Cutting [3]rhombene into fragments: lower bounds in the Hubbard model

The molecule is C₃₀H₁₄, with the SMILES c1cc2cc3ccc4cc5cccc6cc7ccc8cc(c1)c2c1c3c4c(c56)c7c81. Its 30 carbons, numbered in that order, have one π orbital each, and the 38 bonds are 1–2–…–22, 23–24–25–26–27–28, 29–30, 1–22, 3–23, 5–25, 8–26, 10–28, 14–28, 16–29, 19–30, 21–23, 24–30 and 27–29. The Hamiltonian is H = −t Σ hᵢⱼ + U Σ nᵢ↑nᵢ↓, where hᵢⱼ = Σσ (c†ᵢσ cⱼσ + h.c.) hops along a bond. Here t = 1 and U = 4, so energies are in units of t.

We bound E₀, the lowest energy of this finite lattice model with 30 π electrons, using interacting pieces of at most six atoms.

Bounds are rounded outwards (lower ones down, upper ones up), unless marked “about”. Gaps and percentages come from the printed numbers.

From above, the best determinant found, which breaks spin symmetry with |n↑ − n↓| up to 0.78, gives −17.356 and a matrix-product state of bond dimension 300 gives E₀ ≤ −20.440, with a hopping energy of −34.9. For a lower bound, put xᵢ = nᵢ − 1 and qᵢ = xᵢ²/2. Since Σxᵢ = 0, the on-site terms equal 4Σqᵢ. If H is cut into pieces, E₀ is at least the sum of their lowest eigenvalues, each taken over all electron numbers N and spins S (Anderson's bound).

Start with the hexagons. Each term is shared equally among those of the nine pieces that contain it. Like pieces share a row.

piece | how many | N, S | energy ≥
−(h₁₂ + h₁,₂₂ + h₂₃ + h₂₁,₂₂) − (1/2)(h₃,₂₃ + h₂₁,₂₃) + 4(q₁ + q₂ + q₂₂) + 2(q₃ + q₂₁) + (4/3)q₂₃ | 2 | 6, 0 | −3.41380
−(h₃₄ + h₄₅) − (1/2)(h₃,₂₃ + h₅,₂₅ + h₂₃,₂₄ + h₂₄,₂₅) + 2(q₃ + q₅) + 4q₄ + (4/3)(q₂₃ + q₂₄ + q₂₅) | 4 | 6, 0 | −2.98413
−(h₅₆ + h₆₇ + h₇₈) − (1/2)(h₅,₂₅ + h₈,₂₆ + h₂₅,₂₆) + 2(q₅ + q₈) + 4(q₆ + q₇) + (4/3)(q₂₅ + q₂₆) | 2 | 6, 0 | −3.23921
−(1/2)(h₂₄,₂₅ + h₂₄,₃₀ + h₂₅,₂₆ + h₂₆,₂₇ + h₂₇,₂₉ + h₂₉,₃₀) + (4/3)(q₂₄ + q₂₅ + q₂₆ + q₂₇ + q₂₉ + q₃₀) | 1 | 6, 0 | −2.36729

So E₀ ≥ −2×3.41380 − 4×2.98413 − 2×3.23921 − 2.36729 = −27.60983. The pieces' ground states disagree: ⟨h₂₅,₂₆⟩ is 1.21 in {24, 25, 26, 27, 29, 30} but 1.46 in {5, 6, 7, 8, 25, 26} (the symmetry-averaged trial state has 0.80), and ⟨q₂₃⟩ is 0.129 in {1, 2, 3, 21, 22, 23} but 0.147 in {19, 20, 21, 23, 24, 30} (the trial state has 0.136). Moving a little of a term to the piece where it contributes the higher energy raises the sum.

The next table tunes the shares, then adds a free-electron piece that spans the whole graph (its minimum is −Σ|one-electron levels|), and then lets overlapping pieces trade terms Sᵢ·Sⱼ, xᵢxⱼ and longer hops that cancel in the sum.

pieces | how many | atoms in each | equal | tuned | free piece | trades | gap/hopping energy | seconds
bonds | 38 | 2 | −51.82 | −51.71 | −36.99 | −36.99 | 47% | 2.3
stars (an atom and its neighbours) | 30 | 3–4 | −29.89 | −25.72 | −25.72 | −25.46 | 14% | 2.8
connected triples | 62 | 3 | −34.18 | −31.41 | −29.93 | −29.91 | 27% | 7.4
hexagons | 9 | 6 | −27.61 | −27.48 | −27.11 | −27.03 | 19% | 10
connected sets of four | 118 | 4 | −33.69 | −25.36 | −25.36 | −24.66 | 12% | 31
bonds with all their neighbours | 38 | 4–6 | −29.13 | −24.41 | −24.41 | −23.38 | 8.4% | 55

For the bonds with all their neighbours, the three steps remove 54%, 0% and 12% of the equal shares' gap. The stars end above the hexagons, although the latter have up to six atoms. Without the free piece, the tuned bonds do worse than simply dropping U, which gives about −43.12.

Here is a whole certificate on the bonds with all their neighbours, with the shares from the column “tuned” rounded. Six pieces are left with no terms. Copies are images under the symmetries of H. A piece's slack is its mean in the symmetry-averaged trial state less its bound.

piece | copies | N, S | energy ≥ | slack
−0.1h₂₃ − 0.05(h₃₄ + h₃,₂₃) + 0.3(q₂ + q₃) + 0.05q₄ | 4 | 4, 1 | −0.138 | 0.034
−0.6h₁₂ − 0.4h₁,₂₂ − 0.2h₂₃ + 2q₁ + 2.3q₂ − 0.2q₃ + 0.7q₂₂ | 4 | 3, 1/2 or 5, 1/2 | −0.831 | 0.108
−0.6h₂₃ − 0.85h₃₄ − 0.55h₃,₂₃ − 0.2h₄₅ + 0.6q₂ + 3.3q₃ + 2.65q₄ − 0.2q₅ + 0.25q₂₃ | 4 | 5, 1/2 | −1.432 | 0.220
−0.1(h₂₃ + h₃₄) − 0.15h₃,₂₃ − 0.05(h₂₁,₂₃ + h₂₃,₂₄) + 0.1(q₂ + q₄) + 0.6q₃ + 0.55q₂₃ | 4 | tie, 5 to 7 electrons | −0.272 | 0.044
−0.2(h₃,₂₃ + h₂₁,₂₃) − 0.7h₂₃,₂₄ − 0.35(h₂₄,₂₅ + h₂₄,₃₀) + 2.3q₂₃ + 2.7q₂₄ + 0.2(q₂₅ + q₃₀) | 2 | tie, 5 to 7 electrons | −1.084 | 0.219
−0.65h₄₅ − 0.9h₅₆ − 0.4h₅,₂₅ − 0.5h₆₇ + 0.95q₄ + 3.25q₅ + 3.45q₆ + 0.55q₇ − 0.1q₂₅ | 4 | 4, 0 or 6, 0 | −1.603 | 0.253
−0.15h₄₅ − 0.1(h₅₆ + h₂₄,₂₅ + h₂₅,₂₆) − 0.25h₅,₂₅ + 0.25q₄ + 0.9q₅ + 0.85q₂₅ | 4 | tie, 5 to 7 electrons | −0.437 | 0.078
−0.3(h₅,₂₅ + h₈,₂₆ + h₂₄,₂₅ + h₂₆,₂₇) − 0.7h₂₅,₂₆ + 0.05(q₅ + q₈) + 0.1(q₂₄ + q₂₇) + 2.45(q₂₅ + q₂₆) | 2 | 6, 0 | −1.203 | 0.266
−0.05(h₅,₂₅ + h₂₅,₂₆) − 0.1(h₂₃,₂₄ + h₂₄,₃₀) − 0.15h₂₄,₂₅ + 0.05(q₂₃ + q₂₆) + 0.55(q₂₄ + q₂₅) | 4 | 6, 0 | −0.294 | 0.060

So E₀ ≥ −4×0.138 − 4×0.831 − 4×1.432 − 4×0.272 − 2×1.084 − 4×1.603 − 4×0.437 − 2×1.203 − 4×0.294 = −24.602. The slacks of all copies add up to 4.158, which is this certificate's gap up to rounding, and 24% of that lies in the piece on {4, 5, 6, 7, 25} and its images. The best entry in the table of all the cuts gives −23.38 ≤ E₀ ≤ −20.440.